Onsager's bound for 35 ions in an anisotropic harmonic trap

35 classical point ions move in three dimensions: 20 of kind A (charge q = 1) and 15 of kind B (charge q = 8). A pair at distance r has the energy qq′/r, and the trap gives each particle q(x² + y² + 4z²)/2. Enclose the lowest energy E₀.

Bounds are rounded outwards (lower ones down, upper ones up), and the balanced spring constants down. Gaps come from the printed bounds, and shares of the gap are rounded so that they add up.

Onsager's idea is to smear each charge over a ball of radius a. By Newton's theorem that can only lower the repulsions, and it adds the self-energy 3q²/(5a). The result is a charged fluid, whose energy is convex in its density, so it can't lie below the fluid's equilibrium.

The fluid. A uniform ellipsoid with charge Q = 140 cancels the trap if its semi-axes have the product 3Q/6 = 70 and its depolarizing factors are 1/6, 1/6 and 2/3. The semi-axes X, Y, Z = 6.20197, 6.20197, 1.81987 balance spring constants of 0.99999, 0.99999, 3.99998, just below the true ones, which keeps the bound valid. Its energy is 0.9Q² R_F(X², Y², Z²) = 17640 × 0.2147055 ≈ 3787.405, with Carlson's elliptic integral.

Smearing also raises a particle's trap energy by (3/5)qa². The two costs are least at a³ = (1/2)q, when the ball has the fluid's density, and then total 0.9q²/a. The table uses the unrounded a.
kind | a | cost each | cost in all
A | 0.7937 | 1.13393 | 22.679
B | 1.5874 | 36.28573 | 544.286
Subtracting 566.965 gives E₀ ≥ 3220.44.

The best of 300 numerical descents gives 3220.44 ≤ E₀ ≤ 3229.01. Smearing adds 63.00 to each of its second moments Σqx², which the table compares with the fluid's.
axis | fluid's edge | farthest particle | fluid's moment | crystal's | smeared crystal's
x | 6.20 | 5.64 | 1077 | 1007 | 1070
y | 6.20 | 5.56 | 1077 | 1007 | 1070
z | 1.82 | 1.34 | 92.73 | 34.50 | 97.50

Overlapping balls account for 11.6% of the gap (uncertified, from unrounded values): 4 AA pairs within 1.59, the closest at 1.22 (0.1%); 51 AB pairs within 2.38, the closest at 1.96 (1.6%) and 29 BB pairs within 3.17, the closest at 2.54 (9.9%). The rest is the smeared crystal's energy above the fluid's. Relative to the correlation energy, 558.4, by which the crystal undercuts the 3787.405 of the fluid, the gap is 1.5%. Other shapes, each at its best size, do no better:
smearing | lower bound | gap
hollow spheres | 3192.1 | 6.6%
Gaussian clouds | 3201.2 | 5.0%
balls of one radius, 1.518 | 3206.4 | 4.0%

By the virial theorem the trap holds a third of E₀, so in any ground state its energy is between 1073.48 and 1076.34.